The hyperfine ground state of a vacancy with 15 nuclei

A spin 1, S₁, has H = Σ A S₁·I (model values, MHz) with 3 × ¹¹B (I = 3/2, A = 30), 3 × ¹⁴N (I = 1, A = 24), 3 × ¹⁴N (I = 1, A = 12) and 6 × ¹⁴N (I = 1, A = 1). Bound the lowest energy E₀.

Bounds are rounded outwards (lower ones down, upper ones up), term by term in the sums for δ. Errors come from the printed bounds.

E₀ is at least the sum of the minima of H's parts, and for spins a ≤ b a dot product lies between −a(b+1) and ab. Nucleus by nucleus, E₀ ≥ −3×30×1×(3/2 + 1) − 3×24×1×(1 + 1) − 3×12×1×(1 + 1) − 6×1×1×(1 + 1) = −453.

Call the groups' total spins S₂ to S₅. A star of bonds has no sign problem, so by Perron–Frobenius the ground state has each at its largest size, K = 3×3/2 = 9/2 for S₂, 3×1 = 3 for S₃, 3×1 = 3 for S₄ and 6×1 = 6 for S₅. Lieb–Mattis gives its total spin, S = |9/2 + 3 + 3 + 6 − 1| = 31/2. The collinear state gives E₀ ≤ −1×(30×9/2 + 24×3 + 12×3 + 1×6) = −249, and group by group E₀ ≥ −30×1×(9/2 + 1) − 24×1×(3 + 1) − 12×1×(3 + 1) − 1×1×(6 + 1) = −316.

Slice the couplings into nested layers, each with one coupling to a sum of spins S(…):
  6 S₁·S₂ ≥ −6×1×(9/2 + 1) = −33
  12 S₁·S(2,3) ≥ −12×1×(15/2 + 1) = −102
  11 S₁·S(2,3,4) ≥ −11×1×(21/2 + 1) = −126.5
  S₁·S(2,3,4,5) ≥ −1×1×(33/2 + 1) = −17.5
So E₀ ≥ −279.

Split S₁ into 2 spins 1/2, and minimize each alone. For spin 1/2 and A > 0 the ground state has every group up and the central spin down, mixed with single flip-flops. Its energy is −ΣAK/2 − δ, where the secular equation reads δ = Σ A²K/(2ΣAK + 2δ − A). Here 2ΣAK = 498 and A²K = 30²×9/2 = 4050, 24²×3 = 1728, 12²×3 = 432, 1²×6 = 6. The right side falls with δ, so upper and lower bounds alternate, starting from half the largest A:
  δ ≤ 15 gives δ ≥ 4050/498 + 1728/504 + 432/516 + 6/527 ≥ 8.13 + 3.42 + 0.83 + 0.01 = 12.39
  δ ≥ 12.39 gives δ ≤ 4050/492.78 + 1728/498.78 + 432/510.78 + 6/521.78 ≤ 8.22 + 3.47 + 0.85 + 0.02 = 12.56
  δ ≤ 12.56 gives δ ≥ 4050/493.12 + 1728/499.12 + 432/511.12 + 6/522.12 ≥ 8.213 + 3.462 + 0.845 + 0.011 = 12.531
  δ ≥ 12.531 gives δ ≤ 4050/493.062 + 1728/499.062 + 432/511.062 + 6/522.062 ≤ 8.214 + 3.463 + 0.846 + 0.012 = 12.535
So E₀ ≥ −2×(498/4 + 12.535) = −274.07.

From above, couple spins of sizes a and b to c (a ⊗ b → c), step by step. In a coupled state Sᵢ acts as gᵢS(X) (projection theorem), with g = 1 at first. Joining X to Y adds the energy G times the product S(X)·S(Y), where G = Σ A gᵢgⱼ over the bonds between them:
  Align S(2,3,4) to 21/2: g = 2/7 for spin 3 and 3/7 for spin 9/2.
  S₁ with S(2,3,4), 1 ⊗ 21/2 → 19/2: product (99.75 − 2 − 120.75)/2 = −11.5, G = 30×(3/7) + 24×(2/7) + 12×(2/7) = 162/7, energy −1863/7; g scales by (2 − 11.5)/99.75 = −2/21 and 23/21.
  S(1,2,3,4) with S₅, 19/2 ⊗ 6 → 31/2: product (255.75 − 99.75 − 42)/2 = 57, G = 1×(−2/21) = −2/21, energy −38/7.
So E₀ ≤ −1863/7 − 38/7 = −1901/7, with S = 31/2.

Diagonalizing 15 states certifies −273.96 ≤ E₀ ≤ −273.95 MHz. Measured from the upper end, and relative to the 24.95 that it gains below the collinear state, the errors are 718% for nuclei, 169% for groups, 20% for layers, 0.48% for δ and 9.5% for the coupled state. At total Sᶻ = 31/2, ⟨Sᶻ⟩ ≈ −0.900 for S₁, 4.435 for S₂, 2.972 for S₃, 2.993 for S₄ and 6.000 for S₅.